Temple and Schur bounds for Cr₃ as a triangle

All 3 sites are Cr³⁺ (s = 3/2). H = Σ J Sᵢ·Sⱼ over 3 bonds (model values, cm⁻¹):
J = 21 on 2–3
J = 20 on 1–3
J = 16 on 1–2
Bound E(S), the lowest energy of total spin S, and find the ground state's spin.

Bounds are rounded outwards (lower ones down, upper ones up), and the terms of Schur's sum are rounded up. Errors and differences come from the printed numbers.

With S(…) summing spins, H is H₀ = 16 S₁·S₂ + 20 S(1,2)·S₃ plus V = S₂·S₃. If S(1,2) has spin a, H₀ has Kambe's levels ε = −2 a(a+1) + 10 S(S+1) − 97.5. Also S₂·S₃ ≥ −(3/2)×(3/2 + 1) = −3.75.

By Weyl, a sector's nth level is at least its nth ε − 3.75; ρ is this bound for n = 2. Its first Kambe state has ⟨H⟩ = η ≥ E, where each bond of V adds J × projection factors × the dot product of the groups it joins. V's squared elements w to other states follow from 6j symbols, and only nonzero ones are listed. Temple gives E ≥ η − Σw/(ρ − η) if η < ρ. The Schur complement gives E ≥ L if L < ρ and Σ w/(ε − 3.75 − L) ≤ η − L.

S = 3/2, 4 multiplets: a = 3 at ε = −84, 2 at −72, 1 at −64, 0 at −60.
  η = −84 + 1×(1/2)×(−6) = −87, and ρ = −75.75.
  To a = 2 at −72: w = 63/80 = 0.7875
  Temple: E ≥ −87 − 0.7875/11.25 ≥ −87.0700.
  Schur: L = −87.0696 works, as 0.7875/11.3196 ≤ 0.06957 ≤ 0.0696.

S = 1/2, 2 multiplets: a = 2 at ε = −102, 1 at −94.
  η = −102 + 1×(1/2)×(−9/2) = −104.25, and ρ = −97.75.
  To a = 1 at −94: w = 3/4 = 0.75
  Temple: E ≥ −104.25 − 0.75/6.5 ≥ −104.3654.
  Schur: L = −104.3635 works, as 0.75/6.6135 ≤ 0.11341 ≤ 0.1135.

Diagonalization certifies −87.058545 ≤ E(3/2) ≤ −87.058544. Errors from that upper end, relative to η − E ≈ −87 + 87.058544 = 0.058544, with Schur and Ritz keeping the lowest Kambe states exactly:
  Weyl: ≥ −87.75 (1181%)
  Temple: ≥ −87.0700 (20%)
  1 state: ≥ −87.0696 (19%), ≤ −87 (100%)
  2 states: ≥ −87.058619 (0.13%), ≤ −87.05808 (0.79%)
  3 states: ≥ −87.058545 (<0.01%), ≤ −87.058540 (<0.01%)
Second-order perturbation theory, −87 − 0.7875/12 ≈ −87.0656, is too low by 12% of η − E.

For other spins Weyl gives E(5/2) ≥ −37.75 from a = 3, E(7/2) ≥ 32.25 from a = 3, E(9/2) ≥ 122.25 from a = 3. So S = 1/2 is lowest, by between −87.058545 + 104.25 = 17.191455 and −87.058544 + 104.3635 = 17.304956 cm⁻¹.